How far apart must charges 1 and −3 be to hold a σ electron?

In atomic units and in the continuum, h = −∇²/2 − 1/r₁ + 3/r₂, with the centres fixed R apart. Bound R*, the infimum of the R at which h has a negative level with angular momentum 0 about the axis.

Bounds within the proof are rounded outwards (lower ones down, upper ones up), with P's coefficients rounded down. Gaps come from the printed bounds.

1. A positive supersolution. Put ξ = (r₁ + r₂)/R, η = (r₂ − r₁)/R, y = 1/(ξ + 1), x = (1 − η)/2 and ψ = yˢe^(βη)P(x). Then hψ/ψ is a positive multiple of GP/P − f, with
f = s(s − 1) − 2s²y − 2Rξ and GP = x(1 − x)(4βP′ − 4β²P − P″) + (1 − 2x)((2β − 4R)P − P′).
By Barta's inequality, P > 0 and GP ≥ P·sup f prove h ≥ 0 at this angular momentum. That carries over to all smaller R, since in units of R the operator R²h is linear in R, and purely kinetic at R = 0. x runs over [0, 1], where a polynomial is nonnegative if its coefficients' running sums are. Each P below has positive running sums.
At R = 5, s = 5 gives f = 30 − 50y − 10/y ≤ 30 − 2√(50·10) ≤ −14.72. With β = 2.7, P = 1 has GP + 14.72P = 0.12 + 0.04x + 29.16x², with running sums 0.12, 0.16, 29.32.
At R = 5.3, s = 5.1 gives f = 31.51 − 52.02y − 10.6/y ≤ 31.51 − 2√(52.02·10.6) ≤ −15.45. With β = 3.4, P = 1 + 1.05x has GP + 15.45P = 0.0425x + 13.648x² + 48.552x³, with running sums 0, 0.0425, 13.6905, 62.2425.
At R = 5.4, s = 5.1 gives f = 31.71 − 52.02y − 10.8/y ≤ 31.71 − 2√(52.02·10.8) ≤ −15.69. With β = 3, P = 1 + 0.09x − 0.89x² has GP + 15.69P = 0.0281x + 7.7079x² + 28.872x³ − 32.04x⁴, with running sums 0, 0.0281, 7.736, 36.608, 4.568.
At R = 5.5, s = 5.2 gives f = 32.84 − 54.08y − 11/y ≤ 32.84 − 2√(54.08·11) ≤ −15.94. With β = 3.5, P = 1 + 0.94x − 0.77x² − x³ has GP + 15.94P = 0.0036x + 0.0762x² + 27.31x³ + 23.27x⁴ − 49x⁵, with running sums 0, 0.0036, 0.0798, 27.3898, 50.6598, 1.6598.

2. A bound state at R = 6.2. Take e^(−2.56ξ)Y with Y = 1 + 20η + 80η² + 67η³. The volume element is (ξ² − η²)dξ dη. So for charges Z₁ and Z₂ and a decay rate w in ξ, ⟨h⟩ = 2⟨w²(ξ² − 1) + (1 − η²)Y′²/Y² − R(Z₁ + Z₂)ξ − R(Z₁ − Z₂)η⟩/(R²⟨ξ² − η²⟩), with separate averages over ξ and η. The weight e^(−5.12ξ) on ξ > 1 gives ⟨ξ⟩ = 153/128 and ⟨ξ²⟩ = 12017/8192. Also
Y² = 1 + 40η + 560η² + 3334η³ + 9080η⁴ + 10720η⁵ + 4489η⁶ and (1 − η²)Y′² = 400 + 6400η + 33240η² + 57920η³ + 6761η⁴ − 64320η⁵ − 40401η⁶.
The weight Y² has mean 55544/21 on |η| < 1, and gives ⟨η⟩ ≈ 0.83614, ⟨η²⟩ = 30055/41658 and ⟨(1 − η²)Y′²/Y²⟩ ≈ 2.6695. So
⟨h⟩ ≈ 2(2.56²·0.4669 + 2.6695 + 12.4·1.1953 − 24.8·0.83614)/(6.2²(1.4669 − 0.72147)), and ⟨h⟩ ≤ −0.0129. The continuum starts at 0, so there is a level.

Result: 5.5 ≤ R* ≤ 6.2. Relative to the upper bound, 6.2, the gaps are 19.4% (degree 0), 14.5% (degree 1), 12.9% (degree 2) and 11.3% (degree 3).